Temple's bound by hand for the lowest S level of (K⁻, μ⁻, ⁷Li)

Particle 1 is a kaon of mass 4.672, 2 is a muon of mass 1, and 3 is a ⁷Li nucleus of mass 61.84, idealized as nonrelativistic point charges in continuous space. With ħ, e and the muon's mass set to 1,
H = p₁²/9.344 + p₂²/2 + p₃²/123.68 − 3/r₁ − 3/r₂ + 1/r₁₂,
where r₁ and r₂ are measured from particle 3 and p₃ = −p₁ − p₂.
The S sector has L = 0 and even parity. Its continuum starts at E∞ = −19.54721193…, the 1s energy of (K⁻, ⁷Li), whose reduced mass is about 4.344. Enclose its lowest level E₁ with a single exponential, relative to the binding energy B = E∞ − E₁.

Bounds are rounded outwards (lower ones down, upper ones up). Gaps and the final percentages come from the printed numbers.

Removing the recoil. Particle 3's kinetic energy and a share of particle 1's attraction form a hydrogenic problem, so p₃²/123.68 − 0.211/r₁ ≥ −61.84 × 0.211²/2. That leaves an atom with a fixed centre:
H ≥ H′ = p₁²/9.344 + p₂²/2 − 2.789/r₁ − 3/r₂ + 1/r₁₂ − 1.37658…

The next level. Removing the positive term 1/r₁₂ lowers the first levels to −24.047… (1s1s), −20.672… (1s2s) and −20.047… (1s3s). On 1s1s and 1s2s, r₁₂ has the matrix D ≈ [0.5168, −0.1828; −0.1828, 2.004], and by Cauchy–Schwarz 1/r₁₂ is at least the operator that is D⁻¹ on them and 0 elsewhere (Bazley's projection). Adding D⁻¹ to their energies gives [−22.048, 0.182; 0.182, −20.156], with eigenvalues −22.065 and −20.139. 1s3s and the higher states stay put, so, rounding down, E₂ ≥ −20.14. With no level in between, (H − E₁)(H + 20.14) ≥ 0, which is Temple's E₁ ≥ ⟨H⟩ − σ²/(−20.14 − ⟨H⟩) for a state with ⟨H⟩ < −20.14 and variance σ².

An uncorrelated function. Take φ = exp(−13r₁ − 2r₂), with θᵢ the angle at particle i:
Hφ/φ ≈ −21.48524 − 0.007246/r₁ − 748/(773r₂) + 1/r₁₂ − (325/773) cos θ₃.
Here ⟨1/r₁⟩ = 13, ⟨1/r₂⟩ = 2, ⟨1/r₁₂⟩ = 6526/3375 and ⟨cos θ₃⟩ = 0, so ⟨H⟩ ≈ −21.48524 − 0.09420 − 1.93532 + 1.93363 = −21.58113, which rounds up to −21.581. Also ⟨1/r₁₂²⟩ ≈ 7.068, ⟨1/r₁²⟩ = 338, ⟨1/(r₁r₁₂)⟩ = 5746/225, ⟨1/r₂²⟩ = 8, ⟨1/(r₂r₁₂)⟩ = 1456/225, ⟨cos² θ₃⟩ = 1/3 and ⟨cos θ₃/r₁₂⟩ = 676/3375. The covariances of 1/r₁, 1/r₂, 1/r₁₂ and cos θ₃ are
[169.0, 0, 0.4006, 0; 0, 4.000, 2.604, 0; 0.4006, 2.604, 3.329, 0.2003; 0, 0, 0.2003, 0.3333].
Weighted by the coefficients in Hφ/φ, the diagonal gives 0.0089 + 3.7455 + 3.3290 + 0.0589 and the cross terms −5.2138, so σ² ≈ 1.929. Subtracting 1.929/1.441 gives −22.920 ≤ E₁ ≤ −21.581.

A correlated function. Take φ = exp(−13r₁ − 2.6r₂ + 0.35r₁₂):
Hφ/φ ≈ −22.96192 − 0.0072458/r₁ − 0.35796/r₂ + 0.57509/r₁₂ + 0.97389 cos θ₁ + 0.91 cos θ₂ − 0.54657 cos θ₃.
Here ⟨1/r₁⟩ ≈ 12.933, ⟨1/r₂⟩ ≈ 2.2642, ⟨1/r₁₂⟩ ≈ 2.1448, ⟨cos θ₁⟩ ≈ 0.19191, ⟨cos θ₂⟩ ≈ 0.95954 and ⟨cos θ₃⟩ ≈ −0.025834, so ⟨H⟩ ≈ −22.96192 − 0.09371 − 0.81049 + 1.23345 + 0.18690 + 0.87318 + 0.01412 = −21.55847, which rounds up to −21.5584. The covariances of 1/r₁, 1/r₂, 1/r₁₂, cos θ₁, cos θ₂ and cos θ₃ are
[167.8, −0.08422, 0.6256, −0.8004, 0.2406, 0.1077; −0.08422, 5.231, 3.128, 0.2406, −0.1497, 0.004030; 0.6256, 3.128, 3.951, −0.02497, −0.1249, 0.2406; −0.8004, 0.2406, −0.02497, 0.3229, −0.009604, −0.3078; 0.2406, −0.1497, −0.1249, −0.009604, 0.01423, −0.01151; 0.1077, 0.004030, 0.2406, −0.3078, −0.01151, 0.3321].
Weighted by the coefficients in Hφ/φ, the diagonal gives 0.009 + 0.670 + 1.307 + 0.306 + 0.012 + 0.099 and the cross terms −1.341, so σ² ≈ 1.062. Subtracting 1.062/1.4184 gives −22.308 ≤ E₁ ≤ −21.5584.

For scale, a separate calculation with 111 Hylleraas terms gives −21.59379 ≤ E₁ ≤ −21.59357, whose upper end gives B ≈ 2.05. These are several choices of exp(−αr₁ − βr₂ + γr₁₂), some tuned on a coarse grid:
choice | α, β, γ | E₁ ≤ | σ² | E₁ ≥ | gap/B
hydrogenic | 13.0314…, 2.9522…, 0 | −21.206 | 6.15 | −26.98 | 2.8
tuned for ⟨H⟩ at γ = 0 | 13, 2, 0 | −21.581 | 1.929 | −22.920 | 0.65
tuned for Temple at γ = 0 | 13, 2, 0 | −21.581 | 1.929 | −22.920 | 0.65
tuned for ⟨H⟩ | 13, 2.2, 0.15 | −21.584 | 1.36 | −22.526 | 0.46
tuned for Temple | 13, 2.6, 0.35 | −21.5584 | 1.062 | −22.308 | 0.37
exact cusps | 13.0314…, 2.9522…, 0.8236… | −21.506 | 2.696 | −23.480 | 0.96

One more term, ψ = (1 + t f) exp(−13r₁ − 2.6r₂ + 0.35r₁₂), with t chosen for the lower bound:
f | t | E₁ ≤ | σ² | E₁ ≥ | gap/B
r₁₂² | −0.1 | −21.526 | 0.950 | −22.212 | 0.33
r₁r₂ cos θ₃ | 0.44 | −21.571 | 0.652 | −22.027 | 0.22
(r₁ − r₂)² | 0.052 | −21.568 | 1.00 | −22.269 | 0.34
r₂² | 0.41 | −21.533 | 0.8832 | −22.168 | 0.31
The table leaves out f = r₁₂, r₁r₂, r₁, r₂ and (r₁₂ − r₂), each of which removes under 3% of the lower bound's error. For f = r₁r₂ cos θ₃, in Lehmann's form, E₁ ≥ −20.14 + ‖(H + 20.14)ψ‖²/⟨ψ|H + 20.14|ψ⟩ ≈ −20.14 − (3.0740 − 1.7003t + 1.9097t²)/(1.4185 + 0.055062t − 0.071708t²), which at t = 0.44 is at least −22.027.

Measured from −21.59357, that function's upper bound is 1.1% of B higher and its lower bound 21% lower, against 120% without repulsion. Bazley's small matrix itself gives E₁ ≥ −22.07, which is 23% lower.